Raising a lower bound a few Pauli strings at a time: one H–H σ bond and one lone pair of [O=CHO···H···H]⁻ with H1 1.67 Å from O2 and 0.82 Å from H6

The reacting complex [O=CHO···H···H]⁻, with H1 1.67 Å from O2 and 0.82 Å from H6, in a straight line. We keep 4 electrons in 3 delocalized RHF/6-31G orbitals, named by their main parts, and freeze the other 22. Filled in the mean field: 1 = s(H1) + s(H6) + p(O2), 2 = s(H6) − p(O2). Empty: 3 = s(H1) − s(H6).

Let a_p and b_p remove an up and a down electron from orbital p, and E_pq = a_p†a_q + b_p†b_q. Then H = Σ h_pq E_pq + ½ Σ (pq|rs) (E_pq E_rs − δ_qr E_ps) is defined by these rounded integrals, with h_pq = h_qp and (pq|rs) = (qp|rs) = (rs|pq). Any others are set to zero. That can drop small repulsion integrals, apart from their mean field, which we add to h. With that and the rounding, this H is only a model of the active space. Energies are in millihartree.
h11 = −1506, h22 = −1394, h33 = −835, h12 = 43, h13 = −95, h23 = −54
(11|11) = 519, (11|22) = 381, (11|33) = 555, (22|22) = 569, (22|33) = 366, (33|33) = 638
(12|12) = 133, (13|13) = 134, (23|23) = 54
(11|12) = 77, (11|13) = 33, (11|23) = −16, (22|12) = −120, (22|13) = −3, (22|23) = 70, (33|12) = 101, (33|13) = 58, (33|23) = −24
(12|13) = −15, (12|23) = −67, (13|23) = 48

Number the spin orbitals so that c_p = a_p and c_(p+3) = b_p. The Jordan–Wigner transformation gives each a qubit, with c_j = Z_1⋯Z_(j−1)(X_j + iY_j)/2, so that its occupation is (1 − Z_j)/2. Then H is the average of this sum and its image under the exchange of up and down, j ↔ j + 3:
−2162 + 444 Z1 + 456 Z2 − 311 Z3 + 98.5 Y1Y2 + 98.5 X1X2 − 39.5 Y2Y3 − 39.5 X2X3 + 124 Z1Z2 + 210.5 Z1Z3 + 129.75 Z1Z4 + 190.5 Z1Z5 + 277.5 Z1Z6 − 32 Y1Y3 − 32 X1X3 + 156 Z2Z3 + 142.25 Z2Z5 + 183 Z2Z6 + 159.5 Z3Z6 − 19 Y1Z2Y3 − 19 X1Z2X3 + 0.5 Z1Y2Y3 + 0.5 Z1X2X3 − 38.5 Y1Y2Z4 − 38.5 X1X2Z4 + 8 Z1Y5Y6 + 8 Z1X5X6 − 26.5 Y1Y2Z3 + 60 Y1Y2Z5 − 50.5 Y1Y2Z6 − 26.5 X1X2Z3 + 60 X1X2Z5 − 50.5 X1X2Z6 − 35 Y2Y3Z5 − 35 X2X3Z5 + 12 Y2Y3Z6 + 12 X2X3Z6 − 16.5 Y1Z2Y3Z4 − 16.5 X1Z2X3Z4 + 33.25 Y1Y2Y4Y5 + 66.5 Y1Y2X4X5 − 33.5 Y1Y2Y5Y6 − 33.5 Y1Y2X5X6 + 1.5 Y1Z2Y3Z5 − 29 Y1Z2Y3Z6 + 33.25 X1X2X4X5 − 33.5 X1X2Y5Y6 − 33.5 X1X2X5X6 + 1.5 X1Z2X3Z5 − 29 X1Z2X3Z6 + 13.5 Y2Y3Y5Y6 + 27 Y2Y3X5X6 + 13.5 X2X3X5X6 − 7.5 Y1Z2Y3Y4Y5 − 7.5 X1Z2X3Y4Y5 − 7.5 Y1Z2Y3X4X5 + 24 Y1Z2Y3Y5Y6 + 24 Y1Z2Y3X5X6 − 7.5 X1Z2X3X4X5 + 24 X1Z2X3Y5Y6 + 24 X1Z2X3X5X6 + 33.5 Y1Z2Y3Y4Z5Y6 + 67 Y1Z2Y3X4Z5X6 + 33.5 X1Z2X3X4Z5X6

E₀ is the lowest energy of this finite-basis H for N↑ = 2 up and N↓ = 2 down electrons. ⟨H⟩ is linear in the moments, the expectation values of Pauli strings. As H is real, we can take the state to be real. Then strings with an odd number of Y's have moment zero, and so do those that change N↑ by an odd number. We also average the state over the exchange, so that images have the same moment. Minimizing ⟨H⟩ over all values of the moments that meet a chosen set of necessary conditions is a semidefinite program, and gives a lower bound (the moment or sum-of-squares hierarchy, or bootstrap).

The conditions that we impose are:
- Box bounds: every moment is within ±1.
- The square O†O has ⟨O†O⟩ ≥ 0 for every real combination O of the operators in a chosen basis, so that their moment matrix ⟨A†B⟩ is positive semidefinite. The basis can hold 1 and any string that is quadratic in the fermions: a single Z, or X or Y on each of two qubits with Z's between them, times i if it has one Y. The matrix has two blocks: mixed, for those that change N↑ by one, and same-spin, for the others. A moment enters the program when it first appears in H or in a condition, so a larger basis can bring new unknowns. So we test a candidate on the known part of its matrix, leaving out the operators whose products with it are new moments.
- Sum rules: ⟨(2N↑ − 4)P⟩ = ⟨(2N↓ − 4)P⟩ = 0 for every operator P that the basis can hold, where 2N↑ = 3 − Z1 − Z2 − Z3 and 2N↓ = 3 − Z4 − Z5 − Z6.

This H is small enough to diagonalize, so we do that first. To make a trial state, we take the main kets of the exact lowest state, and optimize and round their amplitudes. This trial state, which we don't normalize, gives an upper bound. Its kets give the qubits in order, with Z = 1 on 0 and Z = −1 on 1.
ψ = 500|110110⟩ − 43|011011⟩ + 19|011101⟩ + 19|101011⟩ − 17|101101⟩ − 3|011110⟩ − 3|110011⟩
Its energy is U ≈ −3470.950, and its correlation energy, counted from its first ket, is 16.9. By the gap we mean U minus the lower bound, and by a gain or loss a rise or fall of the lower bound. We also use E₀ to judge our progress and decide when to stop.

We start with these operators in the basis:
Block same-spin: 1, Z1, Z2, Z3, Z4, Z5, Z6
The bound is then −4893.

At each step we look for single operators or small groups that would rule out the current minimizer, and shortlist them, mainly by cheap estimates that use ψ. We try each candidate by solving again, and keep the one that raises the bound most per operator. Those that we show or work through are picked afterwards: the winner, and a sample that favours large gains and violations. Choices are made before rounding, and ties or very near ties are broken arbitrarily. Gains, losses and computed bounds follow from the rounded gaps, so a very small gain or loss shows as zero. Moments, matrix entries, weights and other diagnostics are each rounded from unrounded values, so they can disagree in the last digits, or show as zero when small. Numbers are computed in floating point unless they are called proved. Proved bounds are rounded outwards, and the windows between them come from the printed numbers, as do percentages. By the minimizer we mean the optimal moments, taken near their analytic centre if they aren't unique.

In tables, O combines the new operators, and perhaps some already in the basis, so that its square has a negative average at the minimizer.

Step 1. The gap is 1422. We try 30 candidates, and show 8.
The off-diagonal moments that lower the minimizer's energy most, relative to ψ, are ⟨Y1Y2⟩ = −1 (−0.01 in ψ; coefficient 98.5 in ⟨H⟩, counting every term with this moment), ⟨X1X2⟩ = −1 (−0.01 in ψ; coefficient 98.5 in ⟨H⟩), ⟨Y1Y2X4X5⟩ = −1 (0.01 in ψ; coefficient 66.5 in ⟨H⟩) and ⟨Y1Y2Z5⟩ = −1 (0.00 in ψ; coefficient 60 in ⟨H⟩).
add | O | ⟨O†O⟩ | in ψ | gain
Y1Y2 | Y1Y2 − Z3 + 1 | −3.0 | 1.0 | 415
Y1Y2, X4X5 | Y1Y2 − Z3 + X4X5 + 1 | −8.0 | 2.0 | 544
X1X2 | X1X2 − Z3 + 1 | −3.0 | 1.0 | 415
iX2Y3 | Z2 + 0.7 iX2Y3 + 0.7 | −0.82 | 0.59 | 89
Y4Y5, X4X5 | Z2 + Y4Y5 + X4X5 + 1 | −8.0 | 0.04 | 548
X4X5 | Z2 + X4X5 + 1 | −3.0 | 1.0 | 415
X4Z5X6 | Z2 + X4Z5X6 + 1 | −3.0 | 1.0 | 88
X1Z2Z3X4, iX1Z2Z3Z4Z5Y6, Y3Z4Z5Y6 | X1Z2Z3X4 + iX1Z2Z3Z4Z5Y6 − Y3Z4Z5Y6 | −3.0 | 2.7 | 52
We keep Y1Y2.

The dual solution is a certificate: it writes ⟨H⟩ as the bound plus nonnegative terms, such as weighted squares. A term's slack is its value in ψ, so the slacks add up to the gap and show where the bound, or ψ, falls short. In a tight certificate, an operator's square can therefore have a large weight only if the operator nearly annihilates ψ. A certificate's split into squares isn't unique, so squares that we quote in different places can come from different splits.

Step 2. The gap is 1007. We try 29 candidates, and show 13.
Terms with most slack, taking at most one from each block: 98(1 + ⟨X1X2Z5⟩) has 99; 67(1 + ⟨Y1Y2X4X5⟩) has 67.
(a) The minimizer has ⟨Z1Y2Y3⟩ = −1 (0.00 in ψ; coefficient 0.5 in ⟨H⟩), ⟨Y2Y3Z5⟩ = 1 (0.00 in ψ; coefficient −35 in ⟨H⟩) and ⟨Z1Z5⟩ = 1.00. For O = Z1 + Y2Y3 − Z5,
⟨O†O⟩ = 3 + 2⟨Z1Y2Y3⟩ − 2⟨Z1Z5⟩ − 2⟨Y2Y3Z5⟩ = 3.00 − 2.00 − 2.00 − 2.00 = −3.00, against 1.0 in ψ.
Adding Y2Y3 would constrain ⟨Y2Y3Z5⟩, ⟨Y2Y3Z6⟩, ⟨Z1Y5Y6⟩, ⟨Y2Y3⟩ and 2 more, whose box-bound terms have slack 26 + 21 + 17 + 15 + 26 = 105. It gains 162.
(b) The minimizer has ⟨X1X3⟩ = 1 (−0.01 in ψ; coefficient −32 in ⟨H⟩), ⟨X1Z2X3Z6⟩ = 1 (0.01 in ψ; coefficient −29 in ⟨H⟩) and ⟨Z2Z6⟩ = −0.99. For O = X1Z2X3 − Z2 − Z6,
⟨O†O⟩ = 3 − 2⟨X1X3⟩ − 2⟨X1Z2X3Z6⟩ + 2⟨Z2Z6⟩ = 3.00 − 2.00 − 2.00 − 1.98 = −2.98, against 1.0 in ψ.
Adding X1Z2X3 would constrain ⟨X1Z2X3Z6⟩, ⟨Z1X2X3⟩, ⟨X1Z2X3⟩, ⟨X1X3⟩ and 2 more, whose box-bound terms have slack 20 + 15 + 11 + 11 + 18 = 75. It gains 105.
Gains from other candidates: iY1Z2X3 → 81; X1X2, Y2Y3 and X5X6 → 441; X1X2, X2X3 and Y5Y6 → 441; iY2X3 → 85; Y2Y3 and Y5Y6 → 190; X2X3 → 138; X4X5 → 129; Y5Y6 → 155; X5X6 → 155; iX5Y6 → 87; Y1Z2Z3Y4, iY1Z2Z3Z4Z5X6 and iX3Y4 → 53.
We keep Y2Y3. The new certificate has Y2Y3 in the square of Z1 + 0.57 Y1Y2 − 0.52 Y2Y3 + 1.51 + …, with weight 100.

Step 3. The gap is 845. We try 26 candidates, and show 9.
(a) The minimizer has ⟨Y1Y3⟩ = 1.00 (−0.01 in ψ; coefficient −32 in ⟨H⟩), ⟨X1Z2X3Y4Y5⟩ = 1 (0.00 in ψ; coefficient −7.5 in ⟨H⟩) and ⟨X1Z2X3Y5Y6⟩ = −1 (−0.08 in ψ; coefficient 24 in ⟨H⟩). For O = Y1Y2 − Y2Y3 − X4Z5X6,
⟨O†O⟩ = 3 − 2⟨Y1Y3⟩ − 2⟨X1Z2X3Y4Y5⟩ + 2⟨X1Z2X3Y5Y6⟩ = 3.00 − 2.00 − 2.00 − 2.00 = −3.00, against 2.9 in ψ.
Adding X4Z5X6 would constrain ⟨X1Z2X3Y5Y6⟩, ⟨X1Z2X3Z5⟩, ⟨X1Z2X3Z6⟩ and ⟨X1Z2X3Y4Y5⟩, whose box-bound terms have slack 22 + 18 + 12 + 7 = 59. It gains 67.
(b) The minimizer has ⟨Y1Y2X4X5⟩ = −1 (0.01 in ψ; coefficient 66.5 in ⟨H⟩) and ⟨X1X2Y5Y6⟩ = 1 (0.00 in ψ; coefficient −33.5 in ⟨H⟩). For O = Y1Y2 − Y2Y3 + X4X5,
⟨O†O⟩ = 3 − 2⟨Y1Y3⟩ + 2⟨Y1Y2X4X5⟩ − 2⟨X1X2Y5Y6⟩ = 3.00 − 2.00 − 2.00 − 2.00 = −3.00, against 3.0 in ψ.
Adding X4X5 would constrain ⟨X1X2Z5⟩, ⟨Y1Y2X4X5⟩, ⟨X1X2Y5Y6⟩ and ⟨X1X2Z6⟩, whose box-bound terms have slack 99 + 67 + 33 + 12 = 211. It gains 178.
Gains from other candidates: X1X2 → 165; Y4Y5 → 58; Y4Z5Y6 → 67; X4X5 and X5X6 → 270; Y5Y6 → 28; X5X6 → 86; iY1Z2Z3Z4X5, X1Z2Z3Z4X5 and iX2Z3Y4 → 61.
We keep X4X5. The new certificate has X4X5 in the square of Z3 + 0.89 Z1 + 0.64 Z6 − 0.41 X4X5 + 0.3 Y2Y3 + …, with weight 136, and its cross terms with X4X5 supply all of the coefficient −33.5 of ⟨X1X2Y5Y6⟩ in ⟨H⟩.

Step 4. The gap is 667. We try 27 candidates, and show 11.
Terms with most slack: the square of Z1 + 0.6 Z3 − 0.56 Y1Y2 + 0.53 Z6 + … with weight 175 has 94; 67(1 + ⟨Y1Z2Y3X4Z5X6⟩) has 56; 43(1 − ⟨X2X3Z5⟩) has 43.
(a) The minimizer has ⟨Y1Y2X5X6⟩ = 1 (0.00 in ψ; coefficient −33.5 in ⟨H⟩), ⟨X1X2X5X6⟩ = 1 (0.00 in ψ; coefficient −33.5 in ⟨H⟩), ⟨Y1Y2Y4Y5⟩ = −1 (0.01 in ψ; coefficient 33.25 in ⟨H⟩), ⟨Z1Z2⟩ = 1.00 and ⟨Y1Y2X4X5⟩ = −0.87. For O = Y1Y2 + X1X2 − 0.8 X5X6 + 0.7 Y4Y5,
⟨O†O⟩ = 3.13 − 2⟨Z1Z2⟩ − 1.6⟨Y1Y2X5X6⟩ + 1.4⟨Y1Y2Y4Y5⟩ − 1.6⟨X1X2X5X6⟩ + 1.4⟨Y1Y2X4X5⟩ = 3.13 − 2.00 − 1.60 − 1.40 − 1.60 − 1.22 = −4.69, against 1.2 in ψ.
Adding X1X2, Y4Y5 and X5X6 would constrain ⟨X2X3Z5⟩, ⟨Y1Y2Y4Y5⟩, ⟨X1X2X4X5⟩, ⟨Y1Y2Y5Y6⟩ and 4 more, whose box-bound terms have slack 43 + 34 + 34 + 33 + 96 = 240. They gain 301, and separately they gain 81, 69 and 92.
(b) The minimizer has ⟨Y1Z2Y3X5X6⟩ = −1 (−0.08 in ψ; coefficient 24 in ⟨H⟩) and ⟨Z1Y2Y3⟩ = −0.03. For O = X5X6 + 0.7 Y1Z2Y3 − 0.7 X1X2,
⟨O†O⟩ = 1.98 + 1.4⟨Y1Z2Y3X5X6⟩ − 1.4⟨X1X2X5X6⟩ − 0.98⟨Z1Y2Y3⟩ = 1.98 − 1.40 − 1.40 + 0.03 = −0.79, against 1.9 in ψ.
Adding Y1Z2Y3, X1X2 and X5X6 would constrain ⟨X2X3Z5⟩, ⟨X1X2X4X5⟩, ⟨Y1Y2X5X6⟩, ⟨X1X2X5X6⟩ and 6 more, whose box-bound terms have slack 43 + 34 + 33 + 33 + 89 = 232. They gain 249, and separately they gain 52, 81 and 92.
Gains from other candidates: iY1X2 → 20; X1X2 → 81; X1X2, X1Z2X3 and X5X6 → 249; X1X2 and Y4Y5 → 185; Y4Z5Y6 → 54; X4Z5X6 → 55; iX4Z5Y6 → 16; X5X6 → 92; iY1Z2Z3Z4Z5X6, X1Z2Z3Z4Z5X6 and iX2Z3Z4Y5 → 31.
We keep X1X2, Y4Y5 and X5X6. To see why X1X2 and Y1Y2 go together, note that X1X2|110110⟩ = −Y1Y2|110110⟩. So this ket of ψ is annihilated by X1X2 + Y1Y2. Its square averages to 0.045 in ψ, against 1.0 for X1X2 alone. The new certificate has X1X2 in the square of Z1 + 0.68 Z3 + 0.51 Z6 − 0.46 X1X2 − 0.46 Y1Y2 + …, with weight 118.

Step 5. The gap is 366. We try 24 candidates, and show 7.
Terms with most slack: 67(1 + ⟨Y1Z2Y3X4Z5X6⟩) has 56; the square of X1X2 + Y4Y5 + Y1Y2 + X4X5 + … with weight 18 has 32; 34(1 + ⟨Y1Z2Y3Y4Z5Y6⟩) has 28.
Off the diagonal, the energy is lowered most by ⟨Y1Y2X4X5⟩ = −0.99 (0.01 in ψ; coefficient 66.5 in ⟨H⟩), ⟨Y1Z2Y3X4Z5X6⟩ = −1 (−0.17 in ψ; coefficient 67 in ⟨H⟩) and ⟨Y1Z2Y3Z6⟩ = 1 (0.01 in ψ; coefficient −29 in ⟨H⟩).
add | O | ⟨O†O⟩ | in ψ | gain
Y1Z2Y3 | Y1Z2Y3 − Y4Y5 − X4X5 | −3.0 | 1.0 | 62
Y1Z2Y3, X1Z2X3, Y4Z5Y6 | Y4Y5 + X4X5 − 0.7 Y1Z2Y3 − 0.7 X1Z2X3 − 0.6 Y4Z5Y6 | −5.1 | 2.1 | 159
X1Z2X3 | X1Z2X3 − Y4Y5 − X4X5 | −3.0 | 1.0 | 63
X2X3 | X2X3 + X5X6 − 0.3 Z1 | −0.12 | 2.0 | 1
Y4Z5Y6 | Y1Y2 + X1X2 − Y4Z5Y6 | −3.0 | 1.0 | 63
iY5X6 | X5X6 + 0.7 Y2Y3 − 0.7 iY5X6 | −0.65 | 0.49 | 26
Y1Z2Z3Z4Z5Y6, iX1Z2Z3Z4Z5Y6, X2Z3X4 | Y1Z2Z3Z4Z5Y6 + 0.7 iX1Z2Z3Z4Z5Y6 + 0.7 X2Z3X4 | −0.82 | 0.60 | 7
We keep X1Z2X3.

Step 6. The gap is 303. We try 22 candidates, and show 9.
(a) The minimizer has ⟨Y1Z2Y3Z5⟩ = −1 (−0.01 in ψ; coefficient 1.5 in ⟨H⟩) and ⟨Z1⟩ = −1.00. For O = Y1Z2Z3Z4Y5 + 0.7 iX1Z2Z3Z4Y5 + 0.7 X3Z4X5,
⟨O†O⟩ = 1.98 + 1.4⟨Z1⟩ + 1.4⟨Y1Z2Y3Z5⟩ = 1.98 − 1.40 − 1.40 = −0.82, against 0.59 in ψ.
Adding Y1Z2Z3Z4Y5, iX1Z2Z3Z4Y5 and X3Z4X5 would constrain ⟨Y1Z2Y3Z5⟩, whose box-bound term has slack 18. They gain 16.
(b) The minimizer has ⟨Y1Z2Y3Y4Y5⟩ = 1 (0.00 in ψ; coefficient −7.5 in ⟨H⟩), ⟨Y1Z2Y3X4X5⟩ = 1 (0.00 in ψ; coefficient −7.5 in ⟨H⟩) and ⟨Z1Z2⟩ = 0.99. For O = Y1Y2 + X1X2 − Y4Z5Y6,
⟨O†O⟩ = 3 − 2⟨Z1Z2⟩ − 2⟨Y1Z2Y3Y4Y5⟩ − 2⟨Y1Z2Y3X4X5⟩ = 3.00 − 1.98 − 2.00 − 2.00 = −2.98, against 1.0 in ψ.
Adding Y4Z5Y6 would constrain ⟨Y1Z2Y3X4Z5X6⟩, ⟨Y1Z2Y3Y5Y6⟩, ⟨Y1Z2Y3Z5⟩, ⟨Y1Z2Y3Z6⟩ and 2 more, whose box-bound terms have slack 56 + 22 + 18 + 12 + 15 = 123. It gains 72.
Gains from other candidates: Y1Z2Y3 → 49; iY4X5 → 0; iX4Y5 → 0; X4Z5X6 → 29; iY5X6 → 33; iY5X6 and Y5Y6 → 71; iX5Y6 → 33.
We keep Y4Z5Y6. The new certificate has Y4Z5Y6 in the square of Y4Z5Y6 + 0.93 X1Z2X3 − 0.56 Z4 + 0.33 Y2Y3 + …, with weight 36, and its cross terms with Y4Z5Y6 supply all of the coefficient 24 of ⟨Y1Z2Y3Y5Y6⟩ in ⟨H⟩.

Step 7. The gap is 231.0. We try 23 candidates, and show 6.
Terms with most slack: the square of X1Z2X3 + Y4Z5Y6 + 0.45 Y2Y3 + 0.45 X5X6 + … with weight 33 has 65; 34(1 + ⟨Y1Z2Y3Y4Z5Y6⟩) has 28; 34(1 + ⟨X1Z2X3X4Z5X6⟩) has 28.
Off the diagonal, the energy is lowered most by ⟨Y1Y2X4X5⟩ = −1.00 (0.01 in ψ; coefficient 66.5 in ⟨H⟩), ⟨Y1Z2Y3X4Z5X6⟩ = −0.97 (−0.17 in ψ; coefficient 67 in ⟨H⟩) and ⟨Y1Z2Y3Y4Z5Y6⟩ = −1 (−0.17 in ψ; coefficient 33.5 in ⟨H⟩).
add | O | ⟨O†O⟩ | in ψ | gain
iY1Z2X3 | X1Z2X3 − 0.7 iY1Z2X3 + 0.7 Y4Z5Y6 | −0.77 | 0.37 | 61.9
Y1Z2Y3, iX1Z2Y3, X2X3 | Y1Z2Y3 + 0.8 X2X3 + 0.8 Y4Z5Y6 + 0.8 X5X6 + 0.5 iX1Z2Y3 | −3.6 | 1.6 | 117.6
iY4Z5X6 | Y4Z5Y6 + 0.7 X1Z2X3 − 0.7 iY4Z5X6 | −0.76 | 0.37 | 56.0
iX4Z5Y6 | Y4Z5Y6 + 0.7 X1Z2X3 + 0.7 iX4Z5Y6 | −0.77 | 0.37 | 61.9
Y5Y6 | Y5Y6 + 0.7 X1Z2X3 + 0.7 Y2Y3 | −0.83 | 1.8 | 23.9
Y2Z3Z4Z5Y6, iX2Z3Z4Z5Y6, X3Z4X5 | Y2Z3Z4Z5Y6 + 0.7 iX2Z3Z4Z5Y6 − 0.7 X3Z4X5 | −0.80 | 0.49 | 11.3
We keep iY1Z2X3. Note that iY1Z2X3|110110⟩ = X1Z2X3|110110⟩. So this ket of ψ is annihilated by iY1Z2X3 − X1Z2X3. Its square averages to 0.035 in ψ, against 1.0 for iY1Z2X3 alone. The new certificate has iY1Z2X3 in the square of iY1Z2X3 − 0.98 X1Z2X3 + 0.79 Z3 + 0.46 Z1 + …, with weight 265.

Step 8. The gap is 169.1. We try 22 candidates.
Terms with most slack: the square of Z6 + 0.98 Z4 + 0.76 X1Z2X3 − 0.74 Y4Y5 + … with weight 39 has 28; 34(1 + ⟨Y1Z2Y3Y4Z5Y6⟩) has 28; 34(1 + ⟨X1Z2X3X4Z5X6⟩) has 28.
Off the diagonal, the energy is lowered most by ⟨Y1Z2Y3Y4Z5Y6⟩ = −1 (−0.17 in ψ; coefficient 33.5 in ⟨H⟩), ⟨X1Z2X3X4Z5X6⟩ = −1 (−0.17 in ψ; coefficient 33.5 in ⟨H⟩) and ⟨Y1Z2Y3X5X6⟩ = −1 (−0.08 in ψ; coefficient 24 in ⟨H⟩).
As a check, we then solve for each operator not yet in block same-spin, with these gains: iY1X2 → 0.2; Y1Z2Y3 → 53.8; iX1Y2 → 0.1; iX1Z2Y3 → 0.1; iY2X3 → 33.8; X2X3 → 16.9; iX2Y3 → 34.2; iY4X5 → 0.1; iY4Z5X6 → 2.2; iX4Y5 → 0.2; X4Z5X6 → 41.5; iX4Z5Y6 → 2.4; iY5X6 → 17.3; Y5Y6 → 26.0; iX5Y6 → 17.2.
The best of these is also the best of our candidates. We keep Y1Z2Y3. Note that Y1Z2Y3|110110⟩ = iY1Z2X3|110110⟩. So this ket of ψ is annihilated by Y1Z2Y3 − iY1Z2X3. Its square averages to 0.045 in ψ, against 1.0 for Y1Z2Y3 alone. The new certificate has Y1Z2Y3 in the square of iY1Z2X3 − 0.58 X1Z2X3 − 0.45 Y1Z2Y3 − 0.16 Y4Z5Y6 + …, with weight 237, and its cross terms with Y1Z2Y3 supply all of the coefficient 33.5 of ⟨Y1Z2Y3Y4Z5Y6⟩ in ⟨H⟩.

Step 9. The gap is 115.3. We try 23 candidates, and show 10.
Terms with most slack: 34(1 + ⟨X1Z2X3X4Z5X6⟩) has 28; the square of Z6 + 0.9 Z4 − 0.89 iY1Z2X3 − 0.69 X1X2 + … with weight 43 has 27.
Off the diagonal, the energy is lowered most by ⟨X1Z2X3X4Z5X6⟩ = −1 (−0.17 in ψ; coefficient 33.5 in ⟨H⟩), ⟨X1Z2X3Y5Y6⟩ = −1 (−0.08 in ψ; coefficient 24 in ⟨H⟩), ⟨Y2Y3X5X6⟩ = −0.83 (−0.07 in ψ; coefficient 27 in ⟨H⟩) and ⟨X1X2X4X5⟩ = −0.49 (0.01 in ψ; coefficient 33.25 in ⟨H⟩).
add | O | ⟨O†O⟩ | in ψ | gain
X2X3 | X2X3 + X5X6 − 0.3 Y1Y2 − 0.3 Y4Y5 | −0.20 | 2.0 | 1.9
iX4Y5 | X4X5 − 0.9 iX4Y5 + 0.4 X1X2 | −0.19 | 0.19 | 0.6
X4Z5X6 | X4Z5X6 + 0.6 X1Z2X3 + 0.6 Y2Y3 − 0.5 Y4Z5Y6 | −1.2 | 0.83 | 42.9
iX4Z5Y6 | Y4Z5Y6 + 0.9 iX4Z5Y6 + 0.5 Y2Y3 + 0.4 X5X6 | −0.089 | 0.36 | 1.2
Y5Y6 | Y5Y6 + 0.7 X1Z2X3 + 0.7 Y2Y3 | −0.83 | 1.8 | 25.2
iX5Y6 | X5X6 + 0.8 iX5Y6 + 0.6 Y2Y3 | −0.54 | 0.36 | 20.8
Y1Z2Z3Y4, iX1Z2Z3Y4, iY3Z4Z5X6 | iX1Z2Z3Y4 + 0.7 Y1Z2Z3Y4 + 0.7 iY3Z4Z5X6 | −0.80 | 0.37 | 26.8
X1Z2Z3X4, iX1Z2Z3Y4, iY3Z4Z5X6 | iX1Z2Z3Y4 − 0.7 X1Z2Z3X4 + 0.7 iY3Z4Z5X6 | −0.80 | 0.37 | 26.8
iX1Z2Z3Y4, iY3Z4Z5X6, X3Z4Z5X6 | iY3Z4Z5X6 + 0.7 iX1Z2Z3Y4 + 0.7 X3Z4Z5X6 | −0.78 | 0.37 | 24.5
X1Z2Z3Z4Z5X6, iX1Z2Z3Z4Z5Y6, Y3Y4 | X1Z2Z3Z4Z5X6 + 0.7 iX1Z2Z3Z4Z5Y6 − 0.7 Y3Y4 | −0.78 | 0.37 | 24.5
We keep X4Z5X6.

Step 10. The gap is 72.4. We try 22 candidates, and show 10.
Terms with most slack: the square of iY1Z2X3 − 0.87 X1Z2X3 − 0.57 Z6 − 0.52 Z4 + … with weight 95 has 34; 14(1 + ⟨Y2Y3Y5Y6⟩) has 13; 14(1 + ⟨X2X3X5X6⟩) has 13.
Off the diagonal, the energy is lowered most by ⟨X1Z2X3Y5Y6⟩ = −0.70 (−0.08 in ψ; coefficient 24 in ⟨H⟩), ⟨Y1Z2Y3Y5Y6⟩ = −0.69 (−0.08 in ψ; coefficient 24 in ⟨H⟩), ⟨Y2Y3Y5Y6⟩ = −1 (−0.07 in ψ; coefficient 13.5 in ⟨H⟩) and ⟨X2X3X5X6⟩ = −1 (−0.07 in ψ; coefficient 13.5 in ⟨H⟩).
add | O | ⟨O†O⟩ | in ψ | gain
iY1X2 | iY1X2 + Y1Y2 − 0.3 Y2Y3 − 0.3 X5X6 − 0.2 Y4Z5Y6 | −0.055 | 0.21 | 0.3
iY2X3 | Y2Y3 − 0.8 iY2X3 + 0.6 X4Z5X6 | −0.40 | 0.35 | 38.3
iX2Y3 | Y2Y3 + 0.8 iX2Y3 + 0.6 X4Z5X6 | −0.42 | 0.32 | 41.4
iY4X5 | iY4X5 − 0.8 Y1Z2Y3 + 0.8 X1Z2X3 + 0.5 Y4Y5 − 0.5 X4X5 | −0.032 | 0.018 | 0.0
Y5Y6 | X1Z2X3 + Y5Y6 − 0.7 iY1Z2X3 + 0.7 Y2Y3 | −1.2 | 1.4 | 10.5
iX5Y6 | X5X6 + 0.8 iX5Y6 + 0.7 Y2Y3 + 0.4 Y4Z5Y6 | −0.37 | 0.60 | 12.6
iY2Z3Z4Z5X6, X2Z3Z4Z5X6, Y3Z4Y5 | X2Z3Z4Z5X6 − 0.7 iY2Z3Z4Z5X6 − 0.7 Y3Z4Y5 | −0.81 | 0.49 | 11.5
Y2Z3Z4Z5Y6, X3Z4X5, iX3Z4Y5 | X3Z4X5 − 0.7 Y2Z3Z4Z5Y6 − 0.7 iX3Z4Y5 | −0.81 | 0.49 | 11.5
X2Z3Z4X5, iX2Z3Z4Y5, iY3Z4Z5X6 | iX2Z3Z4Y5 − 0.7 X2Z3Z4X5 + 0.7 iY3Z4Z5X6 | −0.81 | 0.49 | 11.5
X2Z3Z4Z5X6, iY3Z4X5, Y3Z4Y5 | Y3Z4Y5 − 0.7 X2Z3Z4Z5X6 + 0.7 iY3Z4X5 | −0.81 | 0.49 | 11.5
We keep iX2Y3. Note that iX2Y3|110110⟩ = −Y2Y3|110110⟩. So this ket of ψ is annihilated by iX2Y3 + Y2Y3. Its square averages to 0.010 in ψ, against 1.0 for iX2Y3 alone. The new certificate has iX2Y3 in the square of iY1Z2X3 − 0.76 Z3 − 0.75 Y2Y3 − 0.74 iX2Y3 + …, with weight 110.

Step 11. The gap is 31.0. We try 22 candidates, and show 6.
add | O | ⟨O†O⟩ | in ψ | gain
X2X3 | X2X3 − 0.7 Y2Y3 + 0.7 X5X6 | −0.80 | 0.58 | 14.7
iY4X5 | Y4Y5 + 0.8 iY4X5 + 0.7 X1X2 | −0.64 | 0.55 | 0.0
Y5Y6 | Y5Y6 + 0.7 Y2Y3 − 0.7 X5X6 | −0.80 | 0.58 | 15.6
Y2Z3Z4Y5, iX2Z3Z4Y5, iY3Z4Z5X6 | iX2Z3Z4Y5 + 0.7 Y2Z3Z4Y5 + 0.7 iY3Z4Z5X6 | −0.80 | 0.49 | 10.8
iY2Z3Z4Z5X6, X2Z3Z4Z5X6, Y3Z4Y5 | X2Z3Z4Z5X6 − 0.7 iY2Z3Z4Z5X6 − 0.7 Y3Z4Y5 | −0.80 | 0.49 | 10.8
iX2Z3Z4Y5, iY3Z4Z5X6, X3Z4Z5X6 | iY3Z4Z5X6 + 0.7 iX2Z3Z4Y5 + 0.7 X3Z4Z5X6 | −0.77 | 0.52 | 9.8
We keep Y5Y6. Note that Y5Y6|110110⟩ = X5X6|110110⟩. So this ket of ψ is annihilated by Y5Y6 − X5X6. Its square averages to 0.035 in ψ, against 1.0 for Y5Y6 alone. The new certificate has Y5Y6 in the square of Z3 + 0.89 Z1 + 0.75 Z6 − 0.6 Y5Y6 + 0.55 X5X6 + …, with weight 33.

Step 12. The gap is 15.38. We try 22 candidates, and show 8.
Off the diagonal, the energy is lowered most by ⟨X2X3X5X6⟩ = −1 (−0.07 in ψ; coefficient 13.5 in ⟨H⟩), ⟨X1X2X4X5⟩ = −0.11 (0.01 in ψ; coefficient 33.25 in ⟨H⟩) and ⟨Y1Y2Y4Y5⟩ = −0.10 (0.01 in ψ; coefficient 33.25 in ⟨H⟩).
add | O | ⟨O†O⟩ | in ψ | gain
X2X3 | X2X3 + 0.7 iX2Y3 + 0.7 X5X6 | −0.78 | 0.52 | 11.68
Y2Z3Z4Y5, iX2Z3Z4Y5, iY3Z4Z5X6 | iX2Z3Z4Y5 + 0.7 Y2Z3Z4Y5 + 0.7 iY3Z4Z5X6 | −0.81 | 0.49 | 11.58
X2Z3Z4X5, iX2Z3Z4Y5, iY3Z4Z5X6 | iX2Z3Z4Y5 − 0.7 X2Z3Z4X5 + 0.7 iY3Z4Z5X6 | −0.81 | 0.49 | 11.58
iX2Z3Z4Y5, iY3Z4Z5X6, Y3Z4Z5Y6 | iY3Z4Z5X6 + 0.7 iX2Z3Z4Y5 − 0.7 Y3Z4Z5Y6 | −0.78 | 0.52 | 10.11
iX2Z3Z4Y5, iY3Z4Z5X6, X3Z4Z5X6 | iY3Z4Z5X6 + 0.7 iX2Z3Z4Y5 + 0.7 X3Z4Z5X6 | −0.78 | 0.52 | 10.11
X2Z3Z4Z5X6, iX2Z3Z4Z5Y6, Y3Z4Y5 | X2Z3Z4Z5X6 + 0.7 iX2Z3Z4Z5Y6 − 0.7 Y3Z4Y5 | −0.78 | 0.52 | 10.11
X2Z3Z4Z5X6, iY3Z4X5, Y3Z4Y5 | Y3Z4Y5 − 0.7 X2Z3Z4Z5X6 + 0.7 iY3Z4X5 | −0.81 | 0.49 | 11.58
X2Z3Z4Z5X6, Y3Z4Y5, iX3Z4Y5 | Y3Z4Y5 − 0.7 X2Z3Z4Z5X6 − 0.7 iX3Z4Y5 | −0.78 | 0.52 | 10.11
We keep X2X3.

Step 13. The gap is 3.70. We try 12 candidates, and show 8.
Terms with most slack: the square of iX2Y3 − 0.92 iY1Z2X3 + 0.78 Y2Y3 + 0.64 X1Z2X3 + … with weight 69 has 2.1.
Off the diagonal, the energy is lowered most by ⟨Y1Y2X4X5⟩ = −0.018 (0.009 in ψ; coefficient 66.5 in ⟨H⟩), ⟨Y2Y3X5X6⟩ = −0.13 (−0.07 in ψ; coefficient 27 in ⟨H⟩), ⟨X2X3X5X6⟩ = −0.17 (−0.07 in ψ; coefficient 13.5 in ⟨H⟩) and ⟨Y1Z2Y3X4Z5X6⟩ = −0.190 (−0.170 in ψ; coefficient 67 in ⟨H⟩).
add | O | ⟨O†O⟩ | in ψ | gain
iY1X2 | Z1 − 0.9 Z5 + 0.8 iY1X2 + 0.8 Y1Y2 − 0.8 Z2 + 0.7 Z4 | −0.023 | 0.069 | 0.00
iX1Z2Y3 | Y1Z2Y3 + iX1Z2Y3 + 0.6 Y4Z5Y6 − 0.4 X4Z5X6 + 0.1 X5X6 | −0.019 | 0.0056 | 1.05
iY2X3 | iY2X3 − X2X3 − 0.7 X5X6 + 0.5 Y5Y6 | −0.029 | 0.036 | 1.02
iY4X5 | Z4 − 0.9 Z2 + 0.8 iY4X5 + 0.8 Y4Y5 − 0.8 Z5 + 0.7 Z1 | −0.023 | 0.069 | 0.00
iX4Z5Y6 | Y4Z5Y6 + iX4Z5Y6 + 0.6 Y1Z2Y3 − 0.4 X1Z2X3 + 0.1 X2X3 | −0.019 | 0.0056 | 1.02
iY5X6 | iY5X6 − X5X6 − 0.7 X2X3 + 0.5 Y2Y3 | −0.029 | 0.036 | 0.96
Y2Z3Z4Y5, iX2Z3Z4Y5, iY3Z4Z5X6 | Y2Z3Z4Y5 + iX2Z3Z4Y5 + 0.2 iY3Z4Z5X6 | −0.0046 | 0.023 | 0.03
iY2Z3Z4Z5X6, X2Z3Z4Z5X6, Y3Z4Y5 | iY2Z3Z4Z5X6 − X2Z3Z4Z5X6 + 0.2 Y3Z4Y5 | −0.0046 | 0.023 | 0.03
We keep iX1Z2Y3. The new certificate has iX1Z2Y3 in the square of iX1Z2Y3 + 0.95 Y1Z2Y3 + 0.42 iY1Z2X3 + 0.38 iX2Y3 + …, with weight 312.

Step 14. The gap is 2.645. We try 10 candidates, and show 7.
(a) The minimizer has ⟨X2X3X5X6⟩ = −0.1417 (−0.07 in ψ; coefficient 13.5 in ⟨H⟩) and ⟨Z2⟩ = −0.99035. For O = Y2Z3Z4Y5 + iX2Z3Z4Y5 + 0.14 iY3Z4Z5X6,
⟨O†O⟩ = 2.0196 + 2⟨Z2⟩ + 0.28⟨X2X3X5X6⟩ = 2.01960 − 1.98070 − 0.03968 = −0.00078, against 0.011 in ψ.
Adding Y2Z3Z4Y5, iX2Z3Z4Y5 and iY3Z4Z5X6 gains 0.005.
(b) For O = iY2Z3Z4Z5X6 − X2Z3Z4Z5X6 + 0.14 Y3Z4Y5,
⟨O†O⟩ = 2.0196 + 2⟨Z2⟩ + 0.28⟨X2X3X5X6⟩ = 2.01960 − 1.98070 − 0.03968 = −0.00078, against 0.011 in ψ.
Adding iY2Z3Z4Z5X6, X2Z3Z4Z5X6 and Y3Z4Y5 gains 0.005.
Gains from other candidates: iY1X2 → 0.003; iX1Y2 → 0.002; iY2X3 → 0.201; iY5X6 → 0.201; X2Z3Z4Z5X6, iY3Z4X5 and Y3Z4Y5 → 0.005.
We keep iY2X3. The new certificate has iY2X3 in the square of X2X3 − iY2X3 − 0.52 iX2Y3 − 0.52 Y2Y3 + …, with weight 214.

Step 15. The gap is 2.444. We try 4 candidates.
Terms with most slack: the square of Y1Z2Y3 + X1Z2X3 + 0.99 Y2Y3 + 0.99 X2X3 + … with weight 9.2 has 1.5.
Off the diagonal, the energy is lowered most by ⟨Y1Y2X4X5⟩ = −0.018 (0.009 in ψ; coefficient 66.5 in ⟨H⟩), ⟨Y2Y3X5X6⟩ = −0.12 (−0.07 in ψ; coefficient 27 in ⟨H⟩) and ⟨Y1Z2Y3X4Z5X6⟩ = −0.188 (−0.170 in ψ; coefficient 67 in ⟨H⟩).
Gains from some candidates: iY1X2 → 0.002; iX1Y2 → 0.002; iY4X5 → 0.002; iX4Y5 → 0.002.
A larger group can help where its members can't. So when progress is slow, we may also add many of a block's operators at once, and repeatedly drop those that the certificate needs least. Of the groups along the way that are small enough for one step (never over 14) and keep over 15% of the gain that the pruning starts with, we take the one that gains most per operator. Blocks that lack fewer than four operators are left out. A dash means that the operators added gain too little to be worth pruning, or that pruning left no such group.
block | missing operators | gain from all | group left by pruning | its gain | per operator
same-spin | 8 | 0.060 | iX1Y2, iY4X5 | 0.050 | 0.025
mixed | 36 | 2.404 | iY1Z2Z3X4, iY1Z2Z3Z4X5, Y1Z2Z3Z4Y5, X1Z2Z3X4, iX1Z2Z3Y4, X1Z2Z3Z4X5, iX1Z2Z3Z4Y5, iY2Z3Z4X5, Y2Z3Z4Y5, X2Z3Z4X5, iX2Z3Z4Y5, iY3Z4Z5X6, iX3Z4Z5Y6 | 2.312 | 0.178
We keep iY1Z2Z3X4, iY1Z2Z3Z4X5, Y1Z2Z3Z4Y5, X1Z2Z3X4, iX1Z2Z3Y4, X1Z2Z3Z4X5, iX1Z2Z3Z4Y5, iY2Z3Z4X5, Y2Z3Z4Y5, X2Z3Z4X5, iX2Z3Z4Y5, iY3Z4Z5X6 and iX3Z4Z5Y6.

With 29 operators added, the bound is −3471.082 and the gap is 0.132. We stop here to keep the program small.

Gains from completing one block: same-spin → 0.073; mixed → 0.092.
Putting every allowed operator into the basis would leave a gap of 0.040.

To see which of the first 14 choices still matter, we take each out of the final basis in turn:
operators | gain when added | loss if removed now
Y1Y2 | 415 | 0.001
Y2Y3 | 162 | 0.271
X4X5 | 178 | 9.43
X1X2, Y4Y5, X5X6 | 301 | 65.8
X1Z2X3 | 63 | 0.220
Y4Z5Y6 | 72 | 0.004
iY1Z2X3 | 61.9 | 0.068
Y1Z2Y3 | 53.8 | 0.098
X4Z5X6 | 42.9 | 0.123
iX2Y3 | 41.4 | 0.136
Y5Y6 | 15.6 | 0.021
X2X3 | 11.68 | 0.230
iX1Z2Y3 | 1.05 | 0.063
iY2X3 | 0.201 | 0.143

The sum-of-squares certificate for the conditions that we chose, rounded to rational numbers and verified in exact arithmetic, proves E₀ ≥ −3471.082. These are some of its main squares:
weight | operator | slack
257 | Y1Z2Y3 + 0.99 iX1Z2Y3 + 0.23 X2X3 − 0.22 iY2X3 + … | 0.036
151 | X2X3 − iY2X3 + 0.35 Z6 + 0.32 Z4 + … | 0.056
107 | X1Z2Z3Z4X5 − 0.68 iX1Z2Z3Z4Y5 + 0.56 iY2Z3Z4X5 − 0.48 iY1Z2Z3Z4X5 + … | 0.007
95 | X1Z2Z3X4 − 0.69 iY1Z2Z3X4 − 0.51 iY1Z2Z3Z4X5 + 0.39 iX1Z2Z3Z4Y5 + … | 0.022
79 | iX2Z3Z4Y5 + 0.74 Y2Z3Z4Y5 − 0.69 X2Z3Z4X5 − 0.51 Y1Z2Z3Z4Y5 + … | 0.005
14 | Y2Z3Z4Y5 + 0.88 iY1Z2Z3Z4X5 + 0.59 iY2Z3Z4X5 + 0.57 Y1Z2Z3Z4Y5 + … | 0.001

With the trial state, we have proved −3471.082 ≤ E₀ ≤ −3470.949, a window of 0.133, or 0.79% of ψ's correlation energy. Our earlier diagonalization gave E₀ ≈ −3470.990, so the lower bound is off by 0.092 and the upper by 0.041.